Zero-energy scattering off a soft barrier

In three dimensions H = −∇² + V (ħ²/2m = 1), with V = 12 − 48r + 48r² for r < 1 and V = 0 beyond. The regular zero-energy solution with ℓ = 0 has the radial part 1 − a/r outside. Enclose a.

Bounds are rounded outwards (lower ones down, upper ones up). Gaps and percentages come from the rounded numbers as printed.

Write that part as f. Then f + Kf = 1, where K takes each rⁿ in Vf to (n + 3 − rⁿ⁺²)/((n + 2)(n + 3)). K is positive for the product (f, g) = ∫Vfg r²dr, and a = (1, (1 + K)⁻¹1). The Born terms are mₖ = (1, Kᵏ1).

m₀ = (1, 1) = 4 − 12 + 48/5 = 8/5. As K ≥ 0, a ≤ 8/5 = 1.6.

K1 = 2 − 2r² + 4r³ − 12r⁴/5, so m₁ = (1, K1) = 8 − 24 + 72/5 + 24 − 1584/35 + 192/5 − 64/5 = 96/35. Schwinger's a ≥ 2(1, g) − (g, (1 + K)g) with constant g gives a ≥ m₀²/(m₀ + m₁) = (8/5)²/(152/35) = 56/95 > 0.58947.

m₂ = (K1, K1) = 16 − 48 + 96/5 + 96 − 6096/35 + 528/5 + 448/5 − 5568/25 + 55488/275 − 2496/25 + 6912/325 = 117888/25025. The same step on m₀ − a = (1, K(1 + K)⁻¹1) gives a ≤ m₀ − m₁²/(m₁ + m₂) = 8/5 − (96/35)²/(186528/25025) = 40168/68005 < 0.59067.

So 0.58947 ≤ a ≤ 0.59067, a gap of 0.20% of a itself. Numerically (uncertified) a ≈ 0.590570. On the same scale the lower bound misses it by 0.19%, and the upper bounds 1.60000 and 0.59067 by 171% and 0.017%. The partial sums of the Born series Σ(−1)ᵏmₖ are 1.60, −1.14 and 3.57, and it diverges, since its terms have begun to grow.